Pairing of 17 active spin-½ fermions in an evenly spaced ladder of 10-fold levels: quasi-spin bounds

The model keeps five levels at ε = 0, 1, 2, 3, 4 (in model units), with room for 5, 5, 5, 5, 5 time-reversed pairs. Of the 17 spin-½ fermions, one in level 2 stays unpaired (seniority 1), and its fixed energy 1 is left out. With p_j pairs in level j, and S₊ = Σ S_j₊ creating a pair in any state,
H = 2 p₂ + 4 p₃ + 6 p₄ + 8 p₅ − G S₊S₋, G = 0.15.
Bound the lowest energy E in this sector.

Bounds are rounded outwards (lower ones down, upper ones up), and the terms that go into them to the safe side. Gaps come from the printed numbers, unless stated otherwise.

Blocking leaves Ω = 5, 4, 5, 5, 5 places for 8 pairs. The levels are quasi-spins 5/2, 2, 5/2, 5/2, 5/2, with S_j₊S_j₋ = p_j(Ω_j − p_j + 1). The Fermi sea p = (5, 3, 0, 0, 0) gives E ≤ 6 − 0.15·(5·1 + 3·2) = 4.35. The total quasi-spin is ≤ 12, so its Casimir gives S₊S₋ ≤ 8·17 = 136 and E ≥ 6 − 0.15·136 = −14.4. The state φ that attains 136 fills each level to 1/3, and has energy (1/3)·98 − 20.4 ≤ 12.27.

Pair vibrations (RPA). Close the lowest two levels, with nine pairs and energy 8. Let b = S_j₋/√Ω_j above and S_j₊/√Ω_j below. Then b†b is at most the number of excitations and [b, b†] ≤ 1, so Bogoliubov's sum of squares for true bosons, if stable, still bounds H from below. Give the bosons the coupling 0.074, and bound the other 0.076 of G by the Casimir. The modes solve
5/z + 4/(z − 2) + 5/(4 − z) + 5/(6 − z) + 5/(8 − z) = 1/0.074.
At z = 2.788 the left side is at most 1.7935 + 5.0762 + 4.1255 + 1.5567 + 0.9594 < 1/0.074, so this chemical potential is stable, and the roots below that are ≤ 0.383 and 2.788. Their shifts from the closed levels give the zero-point energy, and the missing pair counts at the chemical potential, so E ≥ 8 − 2.788 − (0.383 − 0) − (2.788 − 2) − 0.076·136 ≥ −6.30.

Cauchy–Schwarz. With weights w = 0.27, 0.23, 0.21, 0.17, 0.12 of sum 1, S₊S₋ ≤ Σ S_j₊S_j₋/w_j, so H ≥ Σ f_j(p_j) with convex f_j:
f₁ = −(0.15/0.27) p(6 − p), increments −2.78, −1.67, −0.56, 0.56, 1.67
f₂ = 2 p − (0.15/0.23) p(5 − p), increments −0.61, 0.70, 2.00, 3.30
f₃ = 4 p − (0.15/0.21) p(6 − p), increments 0.43, 1.86, 3.29, 4.71, 6.14
f₄ = 6 p − (0.15/0.17) p(6 − p), increments 1.59, 3.35, 5.12, 6.88, 8.65
f₅ = 8 p − (0.15/0.12) p(6 − p), increments 1.75, 4.25, 6.75, 9.25, 11.75
The 8 smallest increments end at 1.59 (next: 1.67) and give p = (4, 2, 1, 1, 0), so E ≥ −4.445 + 0.086 + 0.428 + 1.588 + 0 ≥ −2.35.

Two-level pieces. Write H as a sum of four pieces, each with one step of the spectrum and a share of G, so that E is at least the sum of their minima. With q pairs above level k, a piece is tridiagonal in q, for two quasi-spins that Perron–Frobenius makes maximal.
k | piece | quasi-spins | q | lowest ≥
1 | 2 q − 0.0465 S₊S₋ | 5/2, 19/2 | 3 to 8 | 2.873
2 | 2 q − 0.0645 S₊S₋ | 9/2, 15/2 | 0 to 8 | −2.389
3 | 2 q − 0.0375 S₊S₋ | 7, 5 | 0 to 8 | −2.566
4 | 2 q − 0.0015 S₊S₋ | 19/2, 5/2 | 0 to 5 | −0.145
Piece 1 has diagonal (3.396, 4.652, 6.094, 7.722, 9.536, 11.536) and off-diagonal −0.0465·(√320, √600, √756, √728, √480). Shifted by −2.873, its pivots are 0.523, 0.456, 0.376, 0.502, 3.53, 8.4 > 0.
Piece 4 has diagonal (−0.144, 1.856, 3.862, 5.874, 7.892, 9.916) and off-diagonal −0.0015·(√480, √728, √756, √600, √320). Shifted by 0.145, its pivots are 0.00100, 0.921, 4.01, 6.02, 8.04, 10 > 0.
Summing all four, E ≥ −2.23.

Barta. No off-diagonal element of H is positive, so E is at least the least local energy Hψ/ψ of any ψ > 0. With the amplitude Π x_j^p_j on each placement of the 8 pairs, Hψ/ψ = Σ 2ε_j p_j − G[8 + (Σ p_j/x_j)(Σ (Ω_j − p_j) x_j)]. For x = 1, 0.7, 0.33, 0.24, 0.19, the five lowest of the 400 fillings p and the highest are
(0, 0, 5, 3, 0): 38 − 0.15·(8 + 27.652·9.23) ≥ −1.49
(5, 3, 0, 0, 0): 6 − 0.15·(8 + 9.286·4.5) ≥ −1.47
(0, 0, 4, 4, 0): 40 − 0.15·(8 + 28.788·9.32) ≥ −1.45
(0, 0, 3, 5, 0): 42 − 0.15·(8 + 29.925·9.41) ≥ −1.44
(0, 0, 2, 5, 1): 46 − 0.15·(8 + 32.158·9.55) ≥ −1.27
(0, 4, 0, 0, 4): 40 − 0.15·(8 + 26.767·8.04) ≥ 6.51
So E ≥ −1.49.

The projected BCS state (S₁₊ + 0.5 S₂₊ + 0.23 S₃₊ + 0.14 S₄₊ + 0.099 S₅₊)⁸|blocked⟩/8! has a squared norm of about 0.753, the t⁸ coefficient of (1 + t)⁵ (1 + 0.25 t)⁴ (1 + 0.0529 t)⁵ (1 + 0.0196 t)⁵ (1 + 0.009801 t)⁵. It has ⟨p⟩ ≈ 4.23, 2.23, 0.950, 0.387, 0.199 and, from unrounded values, Σ 2ε_j⟨p_j⟩ ≤ 12.1795 and ⟨S₊S₋⟩ ≥ 75.3656, so E ≤ 12.1795 − 0.15·75.3656 ≤ 0.875. Barta's least and greatest local energies Hψ/ψ for a converged ψ > 0 (400 components, 20 ms) give 0.836 ≤ E ≤ 0.837, with ⟨p⟩ ≈ 4.24, 2.24, 0.948, 0.378, 0.193. That upper bound is a gain of 3.513 on the sea, of which this projected state misses 1.1%.

The column G = 0.15 gives the gap from each lower bound above to 0.837, as a share of that gain. The other two use their own gains, and retuned, unrounded bounds.
method | G = 0.0375 | G = 0.15 | G = 0.6 | time
Casimir | 5054% | 434% | 46% | <1 ms
bosons | 110% | 203% | 30% | 0.1 s
Cauchy–Schwarz | 540% | 91% | 33% | 50 ms
two-level pieces | 412% | 87% | 3.3% | 90 ms
Barta | 393% | 66% | 2.3% | 40 ms